Three bosons in a double well, in one dimension

Three bosons (ħ = m = 1) move in the continuum on the whole line, in the potential v(x) = −6/cosh²(x + 1) − 6/cosh²(x − 1). They have the Rydberg-dressed repulsion w(r) = 2/[1 + (r/2)⁶]. E is the lowest level, and E′ the second level.

Bounds, including those on v and orbital energies, are rounded outwards (lower ones down, upper ones up). Gaps come from the printed numbers.

Cutting the line at ±9 with Neumann conditions can only lower E, and v ≥ −0.001 outside. With one, two or three particles out there, their repulsion dropped and the rest bounded as below, the energy is at least −9.360 − 0.001 = −9.361, −5.486 − 2 × 0.001 = −5.488 or −3 × 0.001 = −0.003. So a lower bound for |x| < 9 holds on the whole line, up to −9.361.

Inside the cuts, orbitals 1 to 5 have energies of at least −5.486, −4.833, −3.092, −1.751, −0.600. Dropping w gives E ≥ −3 × 5.486 = −16.458.

A preliminary trial state gives E ≤ −11.68. Bazley's inequality w ≥ P[P(w + c)⁻¹P]⁻¹P − c holds for any projection P and shift c > 0. If P keeps the orbital products with energy under the cutoff −11.68 + 3c, all others stay at or above −11.68, and a finite matrix gives the bound. Projected singly, the pairs in the orbitals (1,1,1), even or odd under exchange, would trade means for harmonic means:
pair | number | ⟨w⟩ | 1/⟨1/(w + 0.3)⟩ − 0.3
(1,1) even | 3 | 1.774 | 1.588
First order is about −16.458 + 3 × 1.774 ≈ −11.136. The cutoff −10.78 keeps 17 states and gives −11.737. The best trial state's main configurations in the first eight orbitals have these uncertified weights.
orbitals | energy | in that matrix's lowest state | in the best trial state
(1,1,1) | −3 × 5.486 = −16.458 | 0.6798 | 0.6885
(1,2,2) | −5.486 − 2 × 4.833 = −15.152 | 0.1510 | 0.1464
(1,1,3) | −2 × 5.486 − 3.092 = −14.064 | 0.1413 | 0.1338
(1,2,4) | −5.486 − 4.833 − 1.751 = −12.070 | 0.0169 | 0.0183
(1,3,3) | −5.486 − 2 × 3.092 = −11.670 | 0.0094 | 0.0084
(1,1,5) | −2 × 5.486 − 0.600 = −11.572 | 0.0014 | 0.0035
all others | – | 0.0002 | 0.0011

Rayleigh–Ritz with walls at ±9 gives upper bounds, and gaps are relative to w's effect, 4.77.
c | cutoff | Neumann states | lower | upper | gap | time
0.3 | −10.78 | 17 | −11.737 | −11.684 | 1.1% | 40 ms
1 | −8.68 | 46 | −11.6960 | −11.6884 | 0.16% | 40 ms
2 | −5.68 | 119 | −11.6921 | −11.6894 | 0.057% | 60 ms
3 | −2.68 | 324 | −11.6911 | −11.6898 | 0.027% | 0.10 s
5 | 3.32 | 1236 | −11.690206 | −11.690116 | 0.0019% | 0.77 s
So −11.690206 ≤ E ≤ −11.690116. Removing particles in turn leaves two particles in [−9.35964, −9.35962], costing 2.330476 to 2.330586, then one particle in [−5.48551, −5.48550], costing 3.87411 to 3.87414.

The same method encloses the other states.
state | bound without w (inside the cuts) | main orbitals and weight | lower | upper | minus E
second level | −15.805 | (2,2,2), 54% | −10.93882 | −10.93869 | [0.751296, 0.751516]
third level | −15.152 | (1,2,2), 37% | −9.96692 | −9.96643 | [1.723196, 1.723776]

Other repulsions give:
w | E | E′ − E
0.2/[1 + (r/2)⁶] | [−15.92831, −15.92829] | [0.68935, 0.68938]
0.5/[1 + (r/2)⁶] | [−15.15302, −15.15298] | [0.74688, 0.74700]
1/[1 + (r/2)⁶] | [−13.91601, −13.91568] | [0.82816, 0.82883]
3/[1 + (r/2)⁶] | [−9.7847, −9.7835] | [0.5614, 0.5640]